How low can the lattice energy of rigid-ion Ba₂Nb₂O₇ be, over all crystal structures?

Ions are modelled as classical hard spheres with central point charges: Ba²⁺ of radius 1.4 Å, Nb⁵⁺ of radius 0.65 Å and O²⁻ of radius 1.4 Å. Two ions that don't overlap have the energy Z_i Z_j/r, with r in Å, so the unit is e²/(4πε₀ Å), about 14.4 eV. The radii only define a model, which needn't reproduce a real compound. Bound E₀, the infimum of the Ewald energy per formula unit over all periodic arrangements with the composition Ba₂Nb₂O₇, at any density and with any cell.

Bounds are rounded outwards (lower ones down, upper ones up). Gaps come from the printed bounds.

Onsager spreads each charge over its ion's surface. By Newton's theorem no pair energy changes, and the total with the self-energies Z²/(2R) is a nonnegative field energy. So E₀ ≥ −(8/1.4 + 50/0.65 + 28/1.4)/2 ≈ −(5.7143 + 76.9231 + 20)/2 ≥ −51.4. Shells of like sign may overlap, since that only lowers their repulsion. So the cations' shells can grow by δ if the anions' shrink by δ. The best δ solves 8/(1.4 + δ)² + 50/(0.65 + δ)² = 28/(1.4 − δ)², and δ = 0.54 gives E₀ ≥ −(8/1.94 + 50/1.19 + 28/0.86)/2 ≈ −(4.1237 + 42.0168 + 32.5581)/2 ≥ −39.4.

The contact distances are Ba–Ba 2.8, Ba–Nb 2.05, Ba–O 2.8, Nb–Nb 1.3, Nb–O 2.05, O–O 2.8, and the radius ratios are 1.00 and 0.46. Each structure type (or its antitype) below has its free parameters tuned within a range and is shrunk until ions touch. Only the nearest shells are listed.
type | O around Ba | O around Nb | touching, to 0.5% | volume (Å³) | E, at most
pyrochlore | 2 at 2.80, 6 at 3.50 | 6 at 2.36, 6 at 4.45 | Ba–O | 270 | −27.49
The first is Fd-3m (origin choice 1) with a = 12.93, Ba at (5/8, 5/8, 5/8), Nb at (1/8, 1/8, 1/8), O at (0.17, 0, 0) and (1/2, 1/2, 1/2).
The pyrochlore type lies 11.91 above the better smearing bound. No shells overlap in it, so all of that is field energy.

More generally, replace each pair energy by a smooth h_ij(r) that is no larger beyond contact. If the matrix of Fourier transforms ĥ_ij(k) is positive semidefinite, the sum of h over all pairs and self-pairs is a sum of squares over k, so E₀ ≥ −[2h_BaBa(0) + 2h_NbNb(0) + 7h_OO(0)]/2. A semidefinite program takes h_ij as a Gaussian-smoothed pair energy plus a polynomial in r² times a Gaussian, and interval arithmetic verifies it. Its dual is the relaxed optimum, a set of neighbour shells (uncertified, and counted only above 0.02 neighbours) that no crystal need have. Gaps are relative to the best lattice energy found.
method | O touching Ba | O touching Nb | h_BaBa(0), h_NbNb(0), h_OO(0) | lower bound | gap | seconds (per Gaussian width)
ionic radii | – | – | 2.857, 38.462, 2.857 | −51.4 | 87% | –
shifted radii | – | – | 2.062, 21.008, 4.651 | −39.4 | 43% | –
degree 3 | 3.25 | 10.6 | 1.806, 16.449, 4.783 | −35.00 | 27% | 0.4
degree 7 | 3.26 | 8.77 | 1.726, 15.761, 4.589 | −33.55 | 22% | 0.7
degree 15 | 3.13 | 8.69 | 1.708, 15.756, 4.570 | −33.46 | 22% | 1.4
degree 23 | 3.12 | 8.69 | 1.708, 15.757, 4.569 | −33.46 | 22% | 2.4
So −33.46 ≤ E₀ ≤ −27.49.

nearest shells | relaxed optimum | pyrochlore type
Ba around Ba | 11.4 at 7.32, 375 at 10.60 | 6 at 4.57, 12 at 7.92
Nb around Ba | 3.76 at 4.24, 3.32 at 6.53 | 6 at 4.57, 6 at 6.47
O around Ba | 3.12 at 2.80, 5.73 at 4.54 | 2 at 2.80, 6 at 3.50
Nb around Nb | 11.9 at 3.51, 0.55 at 4.25 | 6 at 4.57, 12 at 7.92
O around Nb | 8.69 at 2.05, 20.1 at 3.74 | 6 at 2.36, 6 at 4.45
O around O | 12.1 at 2.80, 11.3 at 4.21 | 3.43 at 3.11, 3.43 at 3.55
Without the hard cores between like charges, the bound falls to −35.25, and the optimum has O–O pairs at 2.29.